An infinite chain with unequal bonds of SrSe, with a cell of 12.1 bohr and model ions

The chain runs along x with period a = 12.1 bohr, and each cell holds Sr at (0, 0, 0) and Se at (0.4, 0, 0), given as (x/a, y, z) with y and z in bohr. The atoms are clamped model ions, with Z = 2, r_c = 1.95 for Sr, and Z = 6, r_c = 0.85 for Se. They repel as point charges, and attract an electron by −Z[erf(2r/r_c + 2) + erf(2r/r_c − 2)]/2r. Electrons, N = 8 per cell, move in all of three-dimensional space with kinetic energy p²/2 and repulsion 1/r (atomic units). Bound the ground-state energy per cell, e, in the limit of long periodic supercells. Then do the same for a second geometry (zigzag chain), with N = 8. That chain runs along x with period a = 9.2 bohr, and each cell holds Sr at (0, 1.4, 0) and Se at (1/2, −1.4, 0), given as (x/a, y, z) with y and z in bohr.

Bounds are rounded outwards (lower ones down, upper ones up). Gaps, percentages and bounds on energy differences come from the printed numbers.

From below. Replace the repulsion by erf(r/s)/r with s = 1.8, which is smaller and has a positive Fourier transform. Its energy then lies above its tangent at any reference charge (Onsager). Neutralize each ion by Gaussian clouds ∝ exp(−r²/w²), with the charges Sr 2 (w = 3.9); Se 6 (w = 1.5). The electrons become independent, and a cloud of charge q adds q erf(r/√(w² + s²))/r to its ion's potential, which makes it short-ranged:

r | 0.5 | 1 | 2 | 3 | 5
Sr | 0.45 | 0.35 | −0.039 | −0.17 | −0.040
Se | 1.4 | −1.4 | −0.68 | −0.14 | −0.0031

The constants per cell are −N/(s√π) = −2.508 for the electrons' self-energy, −7.690 for the clouds', and 0.369 from the leftover repulsions Σqq′ erfc(d/√(w² + w′² + s²))/d between sites at distance d. They come from these pairs, at unrounded d:

pair | d | number per cell | energy
Sr–Se | 4.840 | 1 | 0.328
Sr–Se | 7.260 | 1 | 0.040
Sr–Sr | 12.10 | 1 | 0.001
others | – | – | 3×10⁻⁹

Neumann walls can only lower the levels, so cut space at a centred tube of cross-section 10 × 10. Outside it the potential exceeds −0.043, so nothing there lies below the Fermi level, −0.167. Each screened ion's potential is negative from the walls on, so adding its mirror images lowers the potential inside and makes it periodic. Those bands are certified with 3885 cosine and plane waves, where a Schur complement for the others costs 0.0032, and on 14 k-points, where concavity in k costs 0.0014. With both allowances they sum to at least −2.266, and the occupied ones, with all but the farthest waves' part of that complement, are:

band | parity | near k = 0 | sampled range | electrons | energy
1 | even in y, even in z | −0.607 | about −0.607 | 2 | −1.214
2 | even in y, even in z | −0.187 | −0.191 to −0.187 | 2 | −0.378
3 | odd in y, even in z | −0.168 | −0.168 to −0.167 | 2 | −0.336
4 | even in y, odd in z | −0.168 | −0.168 to −0.167 | 2 | −0.336
The energies total −2.264. Concavity, the farthest waves and rounding take off another 0.002.

From above. Take Bloch orbitals that vanish on the walls (3290 waves, periodic parts frozen around each of 5 k-points). Confining the electric field to the tube can only raise its energy (Thomson), which bounds the electrostatics by an Ewald sum over mirror images, whose cores only repel. The freezing damps exchange at separation r by no more than a factor 1 − (r/33)², and what lies beyond is negative and dropped.

trial state | kinetic | ions and Hartree ≤ | exchange ≤ | e ≤ | time
unpolarized | 3.464 | −10.989 | −2.218 | −9.74 | 4 s

The lower bound depends on the clouds as follows, each with its own s. The sums list the three constants in the order above, and gaps are relative to the trial state's exchange energy.

clouds | s | constants + bands | e ≥ | gap to −9.74, over 2.218 | time
points (w = 0) | 2.4 | −1.881 − 9.403 + 0.011 − 2.065 | −13.34 | 162% | 9 s
Sr 2 (w = 3.9); Se 6 (w = 1.5) | 1.8 | −2.508 − 7.690 + 0.369 − 2.266 | −12.10 | 106% | 9 s

At fixed clouds, s trades two losses, measured here in the best trial state: the dropped repulsion erfc(r/s)/r, mirror images included, and the energy of the density's fluctuations about its mean.

s | dropped repulsion | fluctuations | constants + bands | e ≥
0.81 | 0.240 | 3.56 | −5.572 − 9.350 + 0.294 − 0.449 | −15.08
1.3 | 0.612 | 1.68 | −3.472 − 8.562 + 0.324 − 0.885 | −12.60
1.8 | 1.13 | 0.934 | −2.508 − 7.690 + 0.369 − 2.266 | −12.10
2.2 | 1.59 | 0.632 | −2.052 − 7.026 + 0.415 − 3.806 | −12.47
2.7 | 2.19 | 0.415 | −1.672 − 6.283 + 0.485 − 5.721 | −13.20

The walls can also be moved in. The spreads are the electrons' uncertified rms y and z.

tube | potential outside ≥ | e ≥ (Neumann) | spread | e ≤ (Dirichlet) | spread
6 × 6 | −0.36 | −13.31 | some at the floor | −8.60 | 1.13, 1.13
8 × 8 | −0.12 | −12.23 | 1.44, 1.44 | −9.52 | 1.32, 1.32
10 × 10 | −0.043 | −12.10 | 1.41, 1.41 | −9.74 | 1.44, 1.44

So −12.10 ≤ e ≤ −9.74, a gap of 0.295 per electron. Per cell it is 106% of the trial exchange energy and 24% of the upper bound's size. Narrowing the tube to 6 × 6 costs 1.21 below and 1.14 above, and there the proved floor outside, which is not sharp, limits the Fermi level. At s = 1.8 the two losses make up 47.9% and 39.6% of the gap, and the band sum's allowances 0.2%, which leaves 12.3% for the rest.

The second chain. With s = 1.8 and the clouds Sr 2 (w = 3.8); Se 6 (w = 1.5), the pair terms include 0.392 from 2 Sr–Se at 5.385 and 0.009 from 1 Sr–Sr at 9.200. In a tube of 13 × 10, the floor outside is −0.041 and the bands fill to −0.169:

band | parity | near k = 0 | sampled range | electrons | energy
1 | even in z | −0.613 | −0.613 to −0.612 | 2 | −1.224
2 | even in z | −0.186 | −0.205 to −0.186 | 2 | −0.392
3 | even in z | −0.179 | −0.179 to −0.176 | 2 | −0.356
4 | odd in z | −0.173 | −0.173 to −0.169 | 2 | −0.342
The energies total −2.314. Concavity, the farthest waves and rounding take off another 0.002.

trial state | kinetic | ions and Hartree ≤ | exchange ≤ | e ≤ | time
unpolarized | 3.387 | −11.001 | −2.180 | −9.79 | 7 s

clouds | s | constants + bands | e ≥ | gap to −9.79, over 2.180 | time
points (w = 0) | 2.4 | −1.881 − 9.403 + 0.007 − 2.067 | −13.35 | 163% | 12 s
Sr 2 (w = 3.8); Se 6 (w = 1.5) | 1.8 | −2.508 − 7.699 + 0.401 − 2.316 | −12.13 | 107% | 14 s

s | dropped repulsion | fluctuations | constants + bands | e ≥
0.81 | 0.233 | 3.59 | −5.572 − 9.360 + 0.308 − 0.437 | −15.07
1.3 | 0.594 | 1.70 | −3.472 − 8.572 + 0.345 − 0.881 | −12.58
1.8 | 1.09 | 0.954 | −2.508 − 7.699 + 0.401 − 2.316 | −12.13
2.2 | 1.54 | 0.649 | −2.052 − 7.035 + 0.460 − 3.872 | −12.50
2.7 | 2.13 | 0.428 | −1.672 − 6.290 + 0.548 − 5.806 | −13.22

tube | potential outside ≥ | e ≥ (Neumann) | spread | e ≤ (Dirichlet) | spread
9 × 6 | −0.36 | −13.22 | some at the floor | −9.11 | 1.76, 1.14
11 × 8 | −0.12 | −12.20 | 1.92, 1.42 | −9.66 | 1.88, 1.33
13 × 10 | −0.041 | −12.13 | 1.89, 1.39 | −9.79 | 1.94, 1.44

So −12.13 ≤ e ≤ −9.79, a gap of 0.293 per electron. Per formula unit, the second energy minus the first lies between −2.39 and 2.31, though the upper bounds alone differ by −0.05.